Weighted cluster bounds for the Kondo–Heisenberg model on a branched chain with three sites per cell at n = 1

Spin-½ electrons move on an infinite one-dimensional lattice with sites A, B and C in each cell. Each site i also has a localized spin ½, labelled i′. Each cell's bonds, with the far end's cell offset in brackets, are of three types:
  α: A–B
  β: A–C
  γ: B–B(1)
Coordination numbers are 2 for A, 3 for B, and 1 for C.

  H = Σ_bonds [−t T_ij + J′ S_i′·S_j′] + Σ_sites J_K S_i·S_i′,

with T_ij = Σ_σ (c†_iσ c_jσ + h.c.) and S_i the spin at i. Here t = 1, J′ = 0.5 and J_K = 0.5. There is n = 1 electron per site, and e is the ground-state energy per site. How well do clusters of 2 to 5 sites bound e from below?

Bounds are rounded outwards (lower ones down, upper ones up), and levels are rounded down unless marked “about”. Gaps and percentages come from the printed numbers.

Single bonds. Sharing each site's terms equally among its bonds writes H as a sum of two-site operators h.
  α, 1 per cell (1 = A, 2 = B): h = −T_12 + 0.5 S_1′·S_2′ + 0.25 S_1·S_1′ + (1/6) S_2·S_2′. With N = 0 to 4 electrons the lowest levels are −0.375, −1.3793, −2.3821, −1.3793 and −0.375.
  β, 1 per cell (1 = A, 2 = C): h = −T_12 + 0.5(S_1′·S_2′ + S_2·S_2′) + 0.25 S_1·S_1′. The levels are −0.375, −1.3972, −2.3997, −1.3972 and −0.375.
  γ, 1 per cell (1 = B, 2 = B): h = −T_12 + 0.5 S_1′·S_2′ + (1/6)(S_1·S_1′ + S_2·S_2′). The levels are −0.375, −1/6 − (1/12)√211 ≥ −1.3772, −2.3795, −1/6 − (1/12)√211 ≥ −1.3772 and −0.375.
The minima add, so e ≥ [−2.3821 − 2.3997 − 2.3795]/3 = −2.3871.

Upper bounds come from trial states. Uncorrelated sites, filled at random so as to minimize just the on-site terms, have energy −0.375. A Fermi sea among frozen local spins (hardly any net spin) gives e ≤ −1.3831. Matrix-product states of bond dimension 16, 40 and 100 give e ≤ −1.3727, −1.4535 and −1.4778. A gap is the distance from a lower bound to −1.4778, relative to the energy −0.375 + 1.4778 = 1.1028 gained over the uncorrelated sites.

Anderson's clusters. Averaging a ground state over the lattice's symmetries keeps its energy and gives equivalent terms equal means. So if a cluster operator h has the same total coefficient, for each type of term, as one cell of H, then 3e = ⟨h⟩, which is at least the lowest level λ of h over all sectors of particle number and Sᶻ. Particle–hole symmetry makes a chemical potential unnecessary. A cluster's means refer to the lowest state of h, or to a mixture if there are several. Several clusters (I, II, …) may share h, and then their λ add. In equal sharing, each of them counts once for every symmetric copy that it has per cell. The table gives the lower bound on e when each total is shared equally, and when the shares are optimized. Sites are named by position, so B1 is site B of cell 1.
row | sites | bonds | largest sector | equal weights | optimized | gap | seconds
(a) | A0 B0 C0; A0 B0 B1 | 1α 1β; 1α 1γ | 56 | −1.8684 | −1.7785 | 27% | 0.1
(b) | A0 B0 C0 B1 | 1α 1β 1γ | 346 | −1.7775 | −1.7764 | 27% | 0.1
(c) | A0 B0 C0 A1 B1 | 2α 1β 1γ | 2252 | −1.7847 | −1.7271 | 23% | 3
(d) | B0 A1 B1 C1 B2 | 1α 1β 2γ | 2252 | −1.5977 | −1.5691 | 8.3% | 0.9
With equal weights (c) loses to some smaller cluster.

Number the sites as listed, from 1. Row (a) has bonds α 12, β 13 in I and α 12, γ 23 in II. Its optimized weights round to
  h on I = −0.49 T_12 − T_13 + 0.5 S_1·S_1′ − 0.06 S_2·S_2′ + 0.5 S_3·S_3′ + 0.25 S_1′·S_2′ + 0.5 S_1′·S_3′.
  h on II = −0.51 T_12 − T_23 + 0.52 S_2·S_2′ + 0.04 S_3·S_3′ + 0.25 S_1′·S_2′ + 0.5 S_2′·S_3′.
With 0, 1, 2, … electrons the lowest levels are about −0.40, −1.55, −2.670, −2.675, −2.670, −1.55, −0.40 on I; −0.40, −1.58, −2.660, −2.663, −2.660, −1.58, −0.40 on II. The proved minima give e ≥ [−2.6750 − 2.6626]/3 = −1.7792. A separate certificate, not shown, has less rounded coefficients, and its own minima over all particle numbers give −1.7785.

Row (b) has bonds α 12, β 13, γ 24. Its optimized weights round to
  h = −T_12 − T_13 − T_24 + 0.5 S_1·S_1′ + 0.61 S_2·S_2′ − 0.11 S_4·S_4′ + 0.5 S_3·S_3′ + 0.5 S_1′·S_2′ + 0.5 S_1′·S_3′ + 0.5 S_2′·S_4′.
The levels are about −0.81, −2.46, −4.07, −4.73, −5.329, −4.73, −4.07, −2.46, −0.81. The proved minimum gives e ≥ −5.3290/3 ≥ −1.7764.

Row (d) has bonds α 23, β 24, γ 13 35. In its certificate, h is the sum over rows of the coefficient times the average of the operators.
operators | equal share | mean at equal shares (uncertified) | optimized coefficient, rounded
S_i·S_i′ on B, total 0.5:
  S_1·S_1′, S_5·S_5′ | 2/3 | −0.32 | 0
  S_3·S_3′ | 1/3 | −0.03 | 0.5
The terms that leave no choice add −T_23 − T_24 − (T_13 + T_35)/2 + 0.5 S_2·S_2′ + 0.5 S_4·S_4′ + 0.5 S_2′·S_3′ + 0.5 S_2′·S_4′ + 0.5(S_1′·S_3′ + S_3′·S_5′)/2.
The levels are about −0.70, −2.24, −3.75, −4.28, −4.707, −4.707, −4.707, −4.28, −3.75, −2.24, −0.70. The proved minimum gives e ≥ −4.7072/3 ≥ −1.5691. Equal weights let ⟨S_3·S_3′⟩ exceed ⟨S_1·S_1′⟩ by 0.29, and the optimum brings both to about −0.05.

Reweighting (d) gains 0.0286, or 24% of its gap at equal weights.

The gap 0.0913 of (d) splits among the terms of H by the difference of their uncertified means:
term | coefficient per site | mean in the bound | in the best trial state | part of the gap
T_ij on α bonds | −1/3 | 1.0042 | 0.9201 | 0.0280
T_ij on β bonds | −1/3 | 1.6925 | 1.7088 | −0.0054
T_ij on γ bonds | −1/3 | 1.2106 | 1.0261 | 0.0615
S_i·S_i′ on A | 1/6 | −0.0723 | −0.0769 | −0.0008
S_i·S_i′ on B | 1/6 | −0.0519 | −0.0834 | −0.0053
S_i·S_i′ on C | 1/6 | −0.1037 | −0.1295 | −0.0043
S_i′·S_j′ on α bonds | 1/6 | −0.3076 | −0.2890 | 0.0031
S_i′·S_j′ on β bonds | 1/6 | −0.6281 | −0.6249 | 0.0005
S_i′·S_j′ on γ bonds | 1/6 | −0.4362 | −0.3533 | 0.0138
These approximate parts add up to 0.0911.

Result: −1.5691 ≤ e ≤ −1.4778, a gap of 8.3%. The lower bound comes from row (d), as worked above. The best mean-field energy found, −1.3831, is too high by 0.0947 to 0.1860.